Counting the bound states of the well e^(−r) + 10e^(−6r)

In the continuum in three dimensions, H = −∇² + V(r) (ħ = 1, mass ½), with V(r) = −150(e^(−r) + 10e^(−6r)). For E = 0, −15 and −100, limit the number N(ℓ) of levels below E with angular momentum ℓ, and the total Σ(2ℓ + 1)N(ℓ).

Limits and their constants are rounded outwards to the digits shown (lower ones down, upper ones up), before being turned into whole counts. The tables' limits and the percentages come from the printed numbers.

In t = ln r, N(ℓ) counts the levels of −d²/dt² − q below −λ², where λ = ℓ + ½ and q = r²(E − V). At E = 0, q = 150r²(1 + 10e^(−5r))e^(−r), which peaks at r ≈ 2.0. As q ≤ 81.24 ≤ 9.5², only ℓ ≤ 8 can count (Hardy). Each nodal interval needs its own share of ∫q₊^p dt, where q₊ = max(q, 0) (Bargmann for p = 1, otherwise Glaser–Martin–Grosse–Thirring):
∫q₊ dt = 575/3 ≈ 191.67, times 1/2, gives N ≤ 95.84/λ
∫q₊² dt = 588518125/57624 ≈ 10213, times 3/16, gives N ≤ 1915/λ³
∫q₊⁴ dt ≈ 4.3174×10⁷, times 945/8192, gives N ≤ 4981000/λ⁷
∫√q₊ dt ≈ 31.253, times 2/π, gives N ≤ 19.90, as V is monotonic (Calogero–Cohn)
Solvable wells in t, with y ∝ r^b, give both limits. Morse's c + A(2y − y²) has ⌈(√A − √(λ² − c))/|b| − ½⌉ levels. Pöschl and Teller's c + Ay/(1 + y)² has ⌈(√(A + b²/4) − 2√(λ² − c))/b − ½⌉ levels. A negative count means none. Interval arithmetic proves:
(a) Aimed at ℓ = 6, y = √(r/2) allows q ≥ −114.81 + 190(2y − y²), so N ≥ ⌈27.068 − 2√(λ² + 114.81)⌉.
(b) Aimed at ℓ = 0, y = (r/2)^(2/3) allows q ≥ −10.14 + 77(2y − y²), so N ≥ ⌈12.662 − 3√(λ² + 10.14)/2⌉.
(c) Aimed at ℓ = 6, y = (r/1.8)³ allows q ≤ 37.31 + 208y/(1 + y)², so N ≤ ⌈13/3 − 2√(λ² − 37.31)/3⌉ for λ² > 37.31.
(d) Aimed at ℓ = 0, y = (r/1.2)^(3/2) allows q ≤ 440y/(1 + y)², so N ≤ ⌈13.494 − 4λ/3⌉.
The table has the three integral limits that depend on λ, which are to be rounded down, and the lettered ones, which are to be rounded up. Then come the range that all the limits prove, Calogero and Cohn's included, and the true N from a validated node count.
ℓ | p=1 | p=2 | p=4 | (a) | (b) | (c) | (d) | proved | N
0 | 191.7 | 15400 | 638000000 | 5.61 | 7.82 | none | 12.83 | 8–13 | 10
1 | 63.9 | 568 | 292000 | 5.42 | 7.38 | none | 11.50 | 8–12 | 9
2 | 38.4 | 123 | 8170 | 5.06 | 6.58 | none | 10.17 | 7–11 | 8
3 | 27.4 | 44.7 | 775 | 4.52 | 5.56 | none | 8.83 | 6–9 | 7
4 | 21.3 | 21.1 | 134 | 3.82 | 4.39 | none | 7.50 | 5–8 | 6
5 | 17.5 | 11.6 | 32.8 | 2.97 | 3.12 | none | 6.17 | 4–7 | 4
6 | 14.8 | 6.98 | 10.2 | 2.003 | 1.80 | 2.86 | 4.83 | 3 | 3
7 | 12.8 | 4.54 | 3.74 | 0.91 | 0.43 | 1.44 | 3.50 | 1–2 | 2
8 | 11.3 | 3.12 | 1.56 | −0.29 | −0.96 | 0.40 | 2.17 | 0–1 | 1
The total, 310, is bracketed by 8 + 24 + 35 + 42 + 45 + 44 + 39 + 15 = 252 and 13 + 36 + 55 + 63 + 72 + 77 + 39 + 30 + 17 = 402. For ℓ ≤ 8, Bargmann alone allows 1684, and all the integrals 736. Numerically, as λ rises from ½, N drops at λ ≈ 0.746, 1.905, 2.904, 3.797, 4.608, 5.349, 6.019, 6.715, 7.577 and 8.534. These have Σλ ≈ 48.154 and Σλ³ ≈ 1914.8, which are 50% and 99.99% of their Lieb–Thirring limits, 95.84 and 1915.

At E = −15, q = 15r²(−1 + 10e^(−r) + 100e^(−6r)), which peaks at r ≈ 1.2 and vanishes at 2.30. As q ≤ 45.08 ≤ 7.5², only ℓ ≤ 6 can count. The integrals are about 102.363, 3413.1, 4938200 and 20.564, so N ≤ 51.19/λ, 640.0/λ³, 569700/λ⁷ and 13.10.
(a) Aimed at ℓ = 0, y = r/1.1 allows q ≥ −1.18 + 45(2y − y²), so N ≥ ⌈6.208 − √(λ² + 1.18)⌉.
(b) Aimed at ℓ = 0, y = r^(3/4) allows q ≤ 0.06 + 48(2y − y²), so N ≤ ⌈8.738 − 4√(λ² − 0.06)/3⌉.
ℓ | p=1 | p=2 | p=4 | (a) | (b) | proved | N
0 | 102.4 | 5120 | 73000000 | 5.01 | 8.16 | 6–9 | 6
1 | 34.2 | 190 | 33400 | 4.35 | 6.77 | 5–7 | 6
2 | 20.5 | 40.96 | 934 | 3.48 | 5.43 | 4–6 | 5
3 | 14.7 | 14.93 | 88.6 | 2.54 | 4.09 | 3–5 | 4
4 | 11.4 | 7.03 | 15.3 | 1.57 | 2.75 | 2–3 | 3
5 | 9.31 | 3.85 | 3.75 | 0.60 | 1.42 | 1–2 | 2
6 | 7.88 | 2.34 | 1.17 | −0.39 | 0.08 | 0–1 | 0
The total, 126, is bracketed by 6 + 15 + 20 + 21 + 18 + 11 = 91 and 9 + 21 + 30 + 35 + 27 + 22 + 13 = 157.

At E = −100, q = 50r²(−2 + 3e^(−r) + 30e^(−6r)), which peaks at r ≈ 0.32 and vanishes at 0.686. As q ≤ 23.44 ≤ 5.5², only ℓ ≤ 4 can count. The integrals are about 37.303, 618.64, 241480 and 11.105, so N ≤ 18.66/λ, 116.0/λ³, 27860/λ⁷ and 7.07.
(a) Aimed at ℓ = 3, y = r/0.32 allows q ≥ −8.6 + 32(2y − y²), so N ≥ ⌈5.156 − √(λ² + 8.6)⌉.
(b) Aimed at ℓ = 0, y = (r/0.36)^(5/4) allows q ≥ −0.79 + 22(2y − y²), so N ≥ ⌈3.252 − 4√(λ² + 0.79)/5⌉.
(c) Aimed at ℓ = 3, y = (r/0.3)^(5/2) allows q ≤ 4.33 + 80y/(1 + y)², so N ≤ ⌈3.113 − 4√(λ² − 4.33)/5⌉ for λ² > 4.33.
(d) Aimed at ℓ = 0, y = (r/0.28)² allows q ≤ 0.06 + 100y/(1 + y)², so N ≤ ⌈4.525 − √(λ² − 0.06)⌉.
ℓ | p=1 | p=2 | p=4 | (a) | (b) | (c) | (d) | proved | N
0 | 37.4 | 928 | 3570000 | 2.18 | 2.43 | none | 4.09 | 3–5 | 3
1 | 12.5 | 34.4 | 1640 | 1.86 | 1.85 | none | 3.05 | 2–4 | 3
2 | 7.47 | 7.43 | 45.7 | 1.30 | 1.12 | 2.01 | 2.04 | 2–3 | 2
3 | 5.34 | 2.71 | 4.34 | 0.58 | 0.36 | 0.87 | 1.04 | 1 | 1
4 | 4.15 | 1.28 | 0.75 | −0.22 | −0.42 | −0.07 | 0.04 | 0 | 0
The total, 29, is bracketed by 3 + 6 + 10 + 7 = 26 and 5 + 12 + 15 + 7 = 39.